Is there a complete gap above band 2 of a tetragonal lattice with space group P4₂/mnm?

An atom in the infinite continuum has H = −∇² + V with

V = 1.5 (cos x cos z + cos y cos z) − 3 sin x sin y cos z.

The coordinates are the phases bᵢ·r of the cell's reciprocal basis, so ∇² = ∂x² + ∂y² + 0.25∂z², with energies in units of ħ²b₁²/2m. Reciprocal vectors G = (h, j, l) have integer entries, and |G|² = h² + j² + 0.25l². Bound Δ = min E₃(k) − max E₂(k), over the whole Brillouin zone of the primitive cell.

Bounds are rounded outwards (lower ones down, upper ones up), and squared distances are rounded up. Percentages and bounds on Δ come from the printed numbers, unless marked “before rounding” or “by slope”.

Term by term V ≥ −(1.5×2 + 3×1) = −6, and subdividing the cell proves V ≥ v = −3.76. Treated as separate oscillators (uncertified), the wells give no gap above band 2, to the digits shown.

well at (in units of π) | per primitive cell | V | curvatures κ | quanta √(2κ) | lowest level
(2/3, 2/3, 0) | 4 | −3.75 | 0.938, 2.25, 3.75 | 1.37, 2.12, 2.74 | −0.64

Symmetry and time reversal leave 1/16 of the zone, a polyhedron with corners Γ = (0, 0, 0), Z = (0, 0, 1/2), X = (1/2, 0, 0), R = (1/2, 0, 1/2), M = (1/2, 1/2, 0) and A = (1/2, 1/2, 1/2), where |k|² ≤ 9/16. Plane waves up to a cutoff give upper bounds. On the rest H(k) ≥ d(G) = (|G| − |k|max)² − 3.76. If every d exceeds −0.6, subtracting Σ V|G⟩⟨G|V/(d + 0.6) over them (Schur) gives a lower matrix, whose levels below −0.6 are lower bounds at every k. Where a coarse search puts the edges, the two matrices give:

G² up to | waves | least d | E₂ at A | E₃ at M
2.25 | 39 | (√3 − 0.750)² − 3.76 ≈ −2.8 | ≤ −0.882, no lower bound | ≤ −0.310, no lower bound
4 | 61 | (√4.25 − 0.750)² − 3.76 ≈ −2.0 | ≤ −0.990, no lower bound | ≤ −0.442, no lower bound
6.25 | 151 | (√7.25 − 0.750)² − 3.76 ≈ 0.01 | [−1.453, −1.188] | [−1.010, −0.757]
10.25 | 297 | (√11 − 0.750)² − 3.76 ≈ 2.8 | [−1.266, −1.252] | [−0.808, −0.787]
14 | 467 | (√14.25 − 0.750)² − 3.76 ≈ 5.4 | [−1.2595, −1.2580] | [−0.7960, −0.7946]

With 467 waves, the symmetry points and corners show that Δ ≤ −0.794 + 1.26 = 0.466:

k | levels for V = 0 | lower bands, roughly | E₂ | E₃
Γ | 0, 1/4 (×2) | −1.30 | [−1.288, −1.287] | [−0.719, −0.718]
Z | 1/16 (×2), 9/16 (×2) | −1.30 | [−1.297, −1.296] | [−0.719, −0.718]
X | 1/4 (×2), 1/2 (×4) | −1.28 | [−1.278, −1.276] | [−0.764, −0.762]
R | 5/16 (×4) | −1.28 | [−1.278, −1.276] | [−0.764, −0.763]
M | 1/2 (×4) | −1.26 | [−1.260, −1.258] | [−0.796, −0.794]
A | 9/16 (×8) | −1.26 | [−1.260, −1.258] | [−0.796, −0.794]

In between, use that H(k) − |k|² is affine in k. Cut the domain into eight cells and freeze the two lowest states of each centre. Their top Ritz value is at least E₂ and convex in k, so the corners prove E₂ ≤ −1.142:

corners (worst 6 cells) | top Ritz value there
(1/4, 1/4, 1/4), X, R, A | −1.230, −1.215, −1.232, −1.142
Γ, Z, R, (1/4, 1/4, 1/4) | −1.226, −1.251, −1.162, −1.238
(1/4, 1/4, 1/4), X, M, A | −1.229, −1.168, −1.205, −1.188
(1/4, 1/4, 0), X, M, (1/4, 1/4, 1/4) | −1.254, −1.198, −1.170, −1.247
(1/4, 1/4, 1/4), (1/4, 1/4, 1/2), R, A | −1.249, −1.259, −1.200, −1.171
Γ, X, R, (1/4, 1/4, 1/4) | −1.179, −1.222, −1.207, −1.237

For E₃, cut the domain afresh, and in each cell add to the lower matrix a large multiple of the projector on the centre's two lowest states. That has rank two, so the least eigenvalue μ is still at most E₃. For any point c, μ − |k − c|² is concave in k, so its least value at the corners bounds the whole cell. With rounded entries this gives E₃ ≥ −0.909:

corners (worst 6 cells) | μ there | c | squared distance to c | least difference
(1/4, 1/4, 1/4), X, R, A | −0.790, −0.788, −0.788, −0.859 | (0.5, 0.31, 0.31) | 0.067, 0.121, 0.106, 0.046 | −0.909
(1/4, 1/4, 0), X, M, (1/4, 1/4, 1/4) | −0.769, −0.819, −0.861, −0.769 | (0.5, 0.29, 0) | 0.065, 0.085, 0.045, 0.080 | −0.906
(1/4, 1/4, 1/4), (1/4, 1/4, 1/2), R, A | −0.769, −0.769, −0.819, −0.861 | (0.5, 0.29, 0.5) | 0.080, 0.065, 0.085, 0.045 | −0.906
(1/4, 1/4, 1/4), X, M, A | −0.792, −0.816, −0.828, −0.828 | (0.5, 0.26, 0.25) | 0.063, 0.084, 0.074, 0.074 | −0.902
Γ, Z, R, (1/4, 1/4, 1/4) | −0.743, −0.742, −0.830, −0.784 | (0.32, 0, 0.32) | 0.128, 0.111, 0.041, 0.069 | −0.871
(1/4, 1/4, 1/4), Z, R, (1/4, 1/4, 1/2) | −0.767, −0.770, −0.827, −0.767 | (0.31, 0, 0.5) | 0.082, 0.097, 0.037, 0.067 | −0.867

Conversely, E₂ ≥ −1.2595 at A and E₃ ≤ −0.7946 at M, so Δ ≤ 0.4649. The slack is the distance to that, as a share of its size. Now bisect the worst cell repeatedly, each half keeping its parent's bound if that is better. Here the corner values and distances aren't rounded. For comparison, the last column uses only that √(E + 3.76) has slope at most 1 in k, with at least as many cells.

cells | max E₂ ≤ | min E₃ ≥ | Δ ≥ | slack | time | Δ ≥, by slope
3 + 3 | −1.044 | −1.011 | 0.033 | 93% | 0.5 s | −2.515
8 + 8 | −1.142 | −0.906 | 0.236 | 49% | 1.6 s | −1.716
40 + 40 | −1.227 | −0.824 | 0.403 | 13% | 8.8 s | −0.846
200 + 200 | −1.2544 | −0.7976 | 0.4568 | 1.7% | 48 s | −0.233
800 + 800 | −1.2578 | −0.7960 | 0.4618 | 0.67% | 230 s | 0.028

So 0.4618 ≤ Δ ≤ 0.4649, and the gap is complete. Before rounding, the cutoff's uncertainty in the two levels behind the upper bound makes up 91% of this interval. The cells that could still hold the edges are too spread out to locate them.

The same proof at other depths gives:

V scaled by | max E₂ | min E₃ | Δ
0.25 | [0.253, 0.254] | [0.216, 0.217] | [−0.038, −0.036]
0.5 | [−0.187, −0.185] | [0.110, 0.111] | [0.295, 0.298]
0.75 | [−0.700, −0.696] | [−0.291, −0.289] | [0.405, 0.411]
1 | [−1.2595, −1.2578] | [−0.7960, −0.7946] | [0.4618, 0.4649]

The gap opens between 0.25 and 0.5 times this depth.